Zero-range trimers of two identical ¹⁶⁸Er bosons and one ²³Na atom

Two identical ¹⁶⁸Er bosons and one ²³Na atom are at rest in the continuum, with orbital angular momentum L = 0. Units are such that ħ²/2m = 23/168 and 1. The ¹⁶⁸Er–²³Na and ¹⁶⁸Er–¹⁶⁸Er pairs have zero-range s-wave forces, which act only while the third particle's wave number q is below Λ = 1. The scattering length is a₁ = −30, −100, −3000, ∞, 5000, 300 or 40 for the first, with a₂ = ∞. Enclose the trimers' energies E = −B.

Bounds and ranges are rounded outwards (lower ends down, upper ends up), with λ and each entry of Schur's maximum rounded up. Percentage excesses and successive ratios come from the printed bounds.

Counting levels. Below the dimer threshold, the number of levels under −B equals the number of eigenvalues above 1 of the Skorniakov–Ter-Martirosian kernel K(q, q′) on 0 < q < Λ (Birman–Schwinger). With k = ħ²/2m, a pair ij and its spectator l have kinetic energy κp² + νq², where κ = kᵢ + kⱼ and ν = kₗ + kᵢkⱼ/κ, and d(q) is the pair's inverse scattering amplitude. Passing a particle k from a pair κ to a pair κ′ contributes w/(π sin φ) times the Legendre function Q₀(z) = artanh(1/z), where sin φ = k/√(κκ′) and w counts the exchanges:
¹⁶⁸Er–²³Na has κ = 191/168 and ν ≈ 0.2573, so d₁(q) = √(0.2263q² + (168/191)B) − 1/a₁;
¹⁶⁸Er–¹⁶⁸Er has κ = 23/84 and ν ≈ 1.068, so d₂(q) = √((359/92)q² + (84/23)B) − 1/a₂;
w = 1 and sin φ ≈ 0.8796 give K₁₁ ≈ 0.3619 Q₀[((191/168)q² + (191/168)q′² + B)/(2qq′)]/√(d₁(q) d₁(q′));
w = √2 and sin φ ≈ 0.2454 give K₁₂ ≈ 1.835 Q₀[((23/84)q² + (191/168)q′² + B)/((23/84)qq′)]/√(d₁(q) d₂(q′)).
K is symmetric, and its other blocks vanish. These decimals are rounded, and everything is calculated from the unrounded κ, ν and sin φ.

Scale invariance. At B = 1/a = 0 and without the cut-off, each block multiplies q^(is − 1/2) by 2w sinh(φs)/[s sin 2φ cosh(πs/2)], with q measured in units of √κ. At s = 0 these form the matrix [2.5689, 1.4739; 1.4739, 0], whose top eigenvalue is at most λ = 3.24. It falls to 1 at s₀ ∈ [1.32746, 1.32747], so when every a is infinite there is an Efimov tower, with energy ratios tending to exp(2π/s₀) ≈ 113.7. Since Q₀ is positive and falls as B grows, Schur's test rules out levels below −B if d(q) ≥ λq√(ν/κ) for all q < Λ. Take a₁ = 300, where the threshold is at B ≈ 1.263×10⁻⁵. The worst q is Λ, so B ≤ max of κ(λΛ√(ν/κ) + 1/a)² − νΛ², that is of 2.46 and 10.2.

Sharper tests. A trace of K² or K⁴ below 1 also excludes levels. For two-sided bounds, K is interpolated at n Gauss points on each of about 8 panels (more at shallower depths). Analyticity bounds the error in the Hilbert–Schmidt norm by a δ ∝ 3⁻ⁿ, and no eigenvalue moves by more. For the lowest level:
test | B ≥ | B ≤ | its excess over the best lower bound | time
Schur's test | – | 10.2 | 20318% | <0.01 s
tr K² < 1 | – | 0.0549 | 9.9% | 0.1 s
tr K⁴ < 1 | – | 0.050048 | 0.18% | 0.1 s
n = 7, δ ≈ 0.064 | 0.031 | 0.063 | 26% | 0.2 s
n = 10, δ ≈ 0.0024 | 0.0495 | 0.0504 | 0.89% | 0.2 s
n = 14, δ ≈ 2.9×10⁻⁵ | 0.049950 | 0.049962 | 0.012% | 0.2 s
n = 19, δ ≈ 1.2×10⁻⁷ | 0.04995612 | 0.04995625 | 0.00026% | 0.3 s
At that level K's largest eigenvalues in size are about 1.000, −0.195, 0.178, 0.043 and −0.016; all but the 1 are slack in the traces. The leading eigenvector is 84% ¹⁶⁸Er–²³Na and 16% ¹⁶⁸Er–¹⁶⁸Er. As the depth below threshold shrinks, the three highest eigenvalues rise (uncertified; the trace runs over all, unrounded):
depth | first | second | third | tr K²
5 | 0.0221 | 9.2×10⁻⁵ | 6.7×10⁻⁷ | 0.0005017
0.5 | 0.2689 | 0.0147 | 0.00129 | 0.07528
0.05 | 0.9996 | 0.1774 | 0.0433 | 1.071
0.005 | 1.731 | 0.5500 | 0.1945 | 3.466
0.0005 | 2.247 | 1.004 | 0.4411 | 6.533
5×10⁻⁶ | 3.208 | 2.028 | 1.150 | 16.78
5×10⁻⁸ | 5.079 | 2.604 | 1.608 | 36.96

The spectrum, with n = 19 (14 for the last column) and up to five levels. Depths are measured from the threshold.
a₁ | threshold B | depths of the levels | any other is shallower than
−30 | 0 | [0.03764, 0.03765] | 3×10⁻¹⁰
−100 | 0 | [0.04527, 0.04528]; [0.0001171, 0.0001172] | 3×10⁻¹⁰
−3000 | 0 | [0.04864, 0.04865]; [0.0003824, 0.0003825]; [2.421×10⁻⁶, 2.422×10⁻⁶] | 3×10⁻¹⁰
∞ | 0 | [0.048762, 0.048763]; [0.00039431, 0.00039433]; [3.4667×10⁻⁶, 3.4669×10⁻⁶]; [3.0500×10⁻⁸, 3.0503×10⁻⁸] | 3×10⁻¹⁰
5000 | 4.548×10⁻⁸ | [0.04883, 0.04884]; [0.0004014, 0.0004015]; [4.139×10⁻⁶, 4.140×10⁻⁶]; [8.457×10⁻⁸, 8.459×10⁻⁸]; [6.058×10⁻¹⁰, 6.060×10⁻¹⁰] | –
300 | 1.263×10⁻⁵ | [0.04994, 0.04995]; [0.0005103, 0.0005104]; [1.213×10⁻⁵, 1.214×10⁻⁵] | 1×10⁻⁹
40 | 0.0007106 | [0.05737, 0.05738]; [0.001113, 0.001114]; [4.643×10⁻⁶, 4.644×10⁻⁶] | 7×10⁻⁸
At a = ∞ successive ratios lie in [123.6, 123.7], [113.7, 113.8] and [113.6, 113.7], against the limit of about 113.7.